Sturmian bounds for H₈⁷⁺ as a piece of the diamond lattice

Nuclei 1–8, each of charge 1, are fixed at (0,3,1), (1,0,2), (1,2,0), (1,4,2), (2,1,1), (2,3,3), (3,2,2) and (4,3,1), in units of 1.5/√3. An electron in ℝ³, at distances r₁, …, r₈ from them, has H = −½Δ − 1/r₁ − … − 1/r₈ in atomic units. We enclose its ground energy E.

Bounds are rounded outwards (lower ones down, upper ones up), and the ratios Mv/v up for E's lower bound and down for its upper one. Gaps and percentages of −E come from the printed bounds.

The point group C₂ makes the sites within {1,4}, {2,8}, {3,6} and {5,7} equivalent. The table gives the distances Rᵢⱼ, the potential of the other charges Zⱼ, and ⟨H⟩ (rounded up) in each nucleus's own 1s orbital. Distances, overlaps and matrices are shown rounded, but used unrounded.
site | to 1 | to 2 | to 3 | to 4 | to 5 | to 6 | to 7 | to 8 | Σ Zⱼ/Rᵢⱼ | 1s energy
1 | 0 | 2.87 | 1.5 | 1.5 | 2.45 | 2.45 | 2.87 | 3.46 | 3.13 | −3.43
2 | 2.87 | 0 | 2.45 | 3.46 | 1.5 | 2.87 | 2.45 | 3.77 | 2.73 | −3.11
3 | 1.5 | 2.45 | 0 | 2.45 | 1.5 | 2.87 | 2.45 | 2.87 | 3.25 | −3.54
5 | 2.45 | 1.5 | 1.5 | 2.87 | 0 | 2.45 | 1.5 | 2.45 | 3.57 | −3.78
Site 5 gives E ≤ −3.78, and merging all 8 units of charge gives E ≥ −32.

In the inner product of −½Δ + k²/2, k/rᵢ = Σₙ Pᵢₙ/n, where Pᵢₙ projects on the n² Sturmians of shell n about site i (hydrogen orbitals, all with exponent k). So H ≥ −k²/2 exactly when K = Σ ZᵢPᵢₙ/n is at most k (Birman–Schwinger). Past shell N, replacing 1/n by 1/(N+1) raises K and gives a lower bound on E, while replacing it by 0 gives an upper bound. As Σₙ Pᵢₙ = 1, either leaves a finite matrix.

For N = 1, K ≤ 4 + ½Σ ZᵢPᵢ₁, and that sum's nonzero eigenvalues are those of Mᵢⱼ = S(Rᵢⱼ)Zⱼ, with the overlap S(R) = (1+kR)e^(−kR). For a positive v, the top one lies between the least and greatest (Mv)ᵢ/vᵢ (Collatz–Wielandt). At k = 4.6, S(1.5) = 0.0080 and the rest are under 0.0005. With v = 1 the greatest ratio is 1.025. So K ≤ 4 + 1.025/2 ≤ 4.6, and E ≥ −10.58.
For the upper bound, K ≥ Σ ZᵢPᵢ₁. At k = 1.75, S(1.5) = 0.263, S(2.45) = 0.073, S(2.87) = 0.040, S(3.46) = 0.016 and S(3.77) = 0.010. Here are M, with its columns summed over equivalent sites, and a v:
M | 1,4 | 2,8 | 3,6 | 5,7 | v | Mv/v
1 | 1.263 | 0.056 | 0.335 | 0.112 | 3 | 1.784
2 | 0.056 | 1.010 | 0.112 | 0.335 | 2 | 1.933
3 | 0.335 | 0.112 | 1.040 | 0.335 | 3 | 1.896
5 | 0.112 | 0.335 | 0.335 | 1.263 | 4 | 1.765
So K reaches 1.765 ≥ 1.75, and E ≤ −1.53125.

More shells, with k tuned, give these bounds in interval arithmetic. Only functions invariant under C₂ are needed, as the ground state is positive.
N | functions | tail 8/(N+1) | lower | upper | gap/(−E) | time
1 | 4 | 4 | −10.2 | −1.5 | 200% | 30 ms
2 | 20 | 8/3 | −5.84 | −2.51 | 77% | 30 ms
3 | 56 | 2 | −4.68 | −3.37 | 30% | 30 ms
4 | 120 | 8/5 | −4.43 | −3.97 | 11% | 50 ms
6 | 364 | 8/7 | −4.365 | −4.315 | 1.2% | 0.2 s
8 | 816 | 8/9 | −4.355 | −4.336 | 0.44% | 0.9 s
10 | 1540 | 8/11 | −4.3513 | −4.3420 | 0.21% | 3.6 s
From N = 6 to 10 the gap falls like N^−3.3. The upper bound passes site 5's −3.78 by N = 4. An uncertified Ritz calculation in 380 Gaussians gives −4.3478.

A cut only misprices the weight beyond it. Here, uncertified, are the N = 10 trial state's weights ⟨Pᵢₙ⟩ in percent, the Gaussians' ⟨1/rᵢ⟩ = −∂E/∂Zᵢ, and the same derivative of the N = 2 lower bound.
site | n=1 | 2 | 3 | 4 | 5 | 6 | n>6 | ⟨1/rᵢ⟩ | at N=2
1 | 4.7 | 13.4 | 25.0 | 28.7 | 18.9 | 6.0 | 3.3 | 0.554 | 1.21
2 | 1.9 | 8.5 | 23.4 | 33.3 | 22.7 | 6.9 | 3.3 | 0.489 | 1.11
3 | 8.6 | 20.5 | 30.4 | 25.3 | 10.8 | 2.4 | 2.0 | 0.657 | 1.30
5 | 19.3 | 30.6 | 28.1 | 15.3 | 4.6 | 1.0 | 1.1 | 0.849 | 1.55
So ⟨−½Δ⟩ ≈ −4.348 + 2×0.554 + 2×0.489 + 2×0.657 + 2×0.849 ≈ 0.75. Cutting only some sites from 8 shells to 2 drops the lower bound from −4.355 to −4.681 for {1,4} (7.5% of −E), −4.676 for {2,8} (7.4%), −4.537 for {3,6} (4.2%) and −4.476 for {5,7} (2.8%).

Changing the charge of {2,8}, at N = 8:
charge | E
0.25 | [−3.658, −3.642]
0.5 | [−3.882, −3.866]
0.75 | [−4.114, −4.097]
1 | [−4.355, −4.336]
1.25 | [−4.606, −4.584]
1.5 | [−4.871, −4.842]
E is concave in it, with slope −2⟨1/r₂⟩. So the chords from 1 to 0.5 and 1.5 prove 0.45 ≤ ⟨1/r₂⟩ ≤ 0.535.